Bounds on the magnetization of the extended Hubbard model of poly(m-phenylene)

An infinite chain of C6H4 units is modelled by one π orbital on each of the sites A, B, C, D, E, F (carbon). Each cell's bonds, with the far end's cell offset in brackets, are of four types:
  α: A–B, B–C, with t = 2.4
  β: A–F, C–D, with t = 2.4
  γ: D–E, E–F, with t = 2.4
  δ: C–A(1), with t = 2.2
Coordination numbers are 3 for A and C, and 2 for B, D, E and F.

  H = Σ_bonds [−t T_ij + V q_i q_j] + Σ_sites (U/2) q_i²,

with T_ij = Σ_σ (c†_iσ c_jσ + h.c.) and q_i = n_i − 1. Here V = 1.5 and U = 6. Energies are in eV. There is n = 1 electron per site. Let m be twice the total Sᶻ per site, and e(m) the lowest energy per site at that m. How large can m be in a ground state, with and without a field term −b m?

Bounds are rounded outwards (lower ones down, upper ones up), the lines' intercepts down and trial values Φ up. Percentages come from the printed numbers, and the percentage of saturation is rounded up.

Lower bounds come from Anderson's argument. In a symmetry-averaged state equivalent terms have equal means, so one cell of H − 2bSᶻ has the same mean as any cluster operator h with the same total coefficient for each type of term. That mean is at least the lowest level of h over all particle numbers, or the sum of these if several clusters share h. The equivalent sites are A ~ C and D ~ F. The coefficients are optimized on the sites B0 C0 D0 A1 (I) and A0 D0 E0 F0 (II), and then on A0 B0 C0 D0 E0 F0 A1, there with T_ij and S_i·S_j allowed on further pairs (S_i the spin at i), in 4 s a point. Sites are named by position, so B1 is site B of cell 1. Upper bounds are from matrix-product states of bond dimension up to 56. The gap between the two is given relative to the energy 2.304 that the lowest trial state gains over uncorrelated sites, filled at random so as to minimize just the on-site terms. These have energy 0.

At m = 1/6, with sites numbered from 1 as listed, the coefficients on four sites, at b = 0.84, round to
  h on I = −4.8 T_12 − 3.15 T_23 − 2.2 T_24 + 6.24 q_2² + 0.02 q_4² + 3 q_1² + 0.69 q_3² + 3 q_1 q_2 + 2.42 q_2 q_3 + 1.5 q_2 q_4 − 2.3 Sᶻ_2 + 0.02 Sᶻ_4 − 1.68 Sᶻ_1 + 0.23 Sᶻ_3.
  h on II = −1.65 T_14 − 1.86 T_23 − 2.94 T_34 − 0.26 q_1² + 0.82 q_2² + 4.49 q_4² + 3 q_3² + 0.58 q_1 q_4 + 0.5 q_2 q_3 + 2.5 q_3 q_4 − 1.08 Sᶻ_1 − 1.14 Sᶻ_2 − 2.45 Sᶻ_4 − 1.68 Sᶻ_3.
With 0, 1, 2, … electrons the lowest levels are about 16.87, −0.60, −8.92, −9.681, −9.687, −9.681, −8.92, −0.60, 16.87 on I; 11.63, 0.41, −4.54, −6.481, −6.479, −6.481, −4.54, 0.41, 11.63 on II. The proved minima give e ≥ [−9.6866 − 6.4806 + 0.84]/6 ≥ −2.555. A separate certificate, not shown, has less rounded coefficients, and its own minima over all particle numbers give −2.554.

At m = 5/6, the coefficients on four sites, at b = 4.13, round to
  h on I = −4.8 T_12 − T_23 − 2.2 T_24 + 6.73 q_2² − 0.87 q_4² + 3 q_1² + 1.94 q_3² + 3 q_1 q_2 + 6.29 q_2 q_3 + 1.5 q_2 q_4 − 10.01 Sᶻ_2 − 3.14 Sᶻ_4 − 8.26 Sᶻ_1 − 2.08 Sᶻ_3.
  h on II = −3.8 T_14 − 1.1 T_23 − 3.7 T_34 + 0.14 q_1² + 0.38 q_2² + 3.68 q_4² + 3 q_3² − 3.29 q_1 q_4 + 1.51 q_2 q_3 + 1.49 q_3 q_4 − 3.37 Sᶻ_1 − 1.48 Sᶻ_2 − 12.96 Sᶻ_4 − 8.26 Sᶻ_3.
The levels are about 21.59, −2.83, −8.58, −11.65, −11.747, −11.65, −8.58, −2.83, 21.59 on I; 6.91, −6.60, −12.03, −13.038, −13.037, −13.038, −12.03, −6.60, 6.91 on II. The proved minima give e ≥ [−11.7469 − 13.0376 + 4.13 × 5]/6 ≥ −0.690. A separate certificate with less rounded coefficients gives −0.689.

The table's other lower bounds, including all those on 7 sites, come from separate certificates that are not shown. Unless stated otherwise, what follows uses the better lower bound in each row. Full polarization is m = 1. Each certificate holds at every m, as a line of slope b below e(m).
m | lower bound, 4 sites | lower bound, 7 sites | upper bound | gap | the better bound's line
0 | −2.603 | −2.347 | −2.304 | 1.9% | −2.347
1/6 | −2.554 | −2.253 | −2.081 | 7.5% | −2.477 + 1.34m
1/3 | −2.335 | −1.966 | −1.832 | 5.8% | −2.618 + 1.954m
1/2 | −2.001 | −1.627 | −1.499 | 5.6% | −2.691 + 2.127m
2/3 | −1.378 | −1.205 | −1.102 | 4.5% | −3.065 + 2.789m
5/6 | −0.689 | −0.639 | −0.585 | 2.3% | −3.832 + 3.831m
The fully polarized state is a single product state, with e(1) = 0 exactly.

Without a field, no line may lie above a trial energy at the ground state's m. Here the state with m = 0 reaches −2.304, so m ≤ (−2.304 + 2.477)/1.34 ≤ 0.13. That is 13% of saturation at most. By convexity and spin reversal e(0) is the minimum, so full polarization costs at least 0.000 + 2.304 = 2.304 and at most 0.000 + 2.347 = 2.347 eV per site. To beat the state with m = 5/6, saturation needs b ≥ (0.000 + 0.585)/(1/6) ≥ 3.510.

In a field, m minimizes e − bm. A line a + sm and a trial value Φ of e − bm then require a + (s − b)m ≤ Φ.
  At b = 0.8 the state with m = 0 reaches −2.304, so m ≤ (−2.304 + 2.618)/(1.954 − 0.8) ≤ 0.28.
  At b = 1.5 the state with m = 1/3 reaches −2.332, so m ≤ (−2.332 + 3.065)/(2.789 − 1.5) ≤ 0.57.
  At b = 2.3 the state with m = 1/2 reaches −2.649, so m ≥ (−2.649 + 2.477)/(1.34 − 2.3) ≥ 0.17 and m ≤ (−2.649 + 3.832)/(3.831 − 2.3) ≤ 0.78.
  At b = 3.1 the state with m = 2/3 reaches −3.168, so m ≥ (−3.168 + 2.691)/(2.127 − 3.1) ≥ 0.49 and m ≤ (−3.168 + 3.832)/(3.831 − 3.1) ≤ 0.91.

Convexity also brackets the field that holds a given m between chords:
  m = 1/6: b ≥ (−2.253 + 2.304)/(1/6) ≥ 0.30 and b ≤ (−1.499 + 2.253)/(1/3) ≤ 2.27
  m = 1/3: b ≥ (−1.966 + 2.304)/(1/3) ≥ 1.01 and b ≤ (−1.102 + 1.966)/(1/3) ≤ 2.60
  m = 1/2: b ≥ (−1.627 + 2.081)/(1/3) ≥ 1.36 and b ≤ (−0.585 + 1.627)/(1/3) ≤ 3.13
  m = 2/3: b ≥ (−1.205 + 1.832)/(1/3) ≥ 1.88 and b ≤ (0.000 + 1.205)/(1/3) ≤ 3.62
  m = 5/6: b ≥ (−0.639 + 1.102)/(1/6) ≥ 2.77 and b ≤ (0.000 + 0.639)/(1/6) ≤ 3.84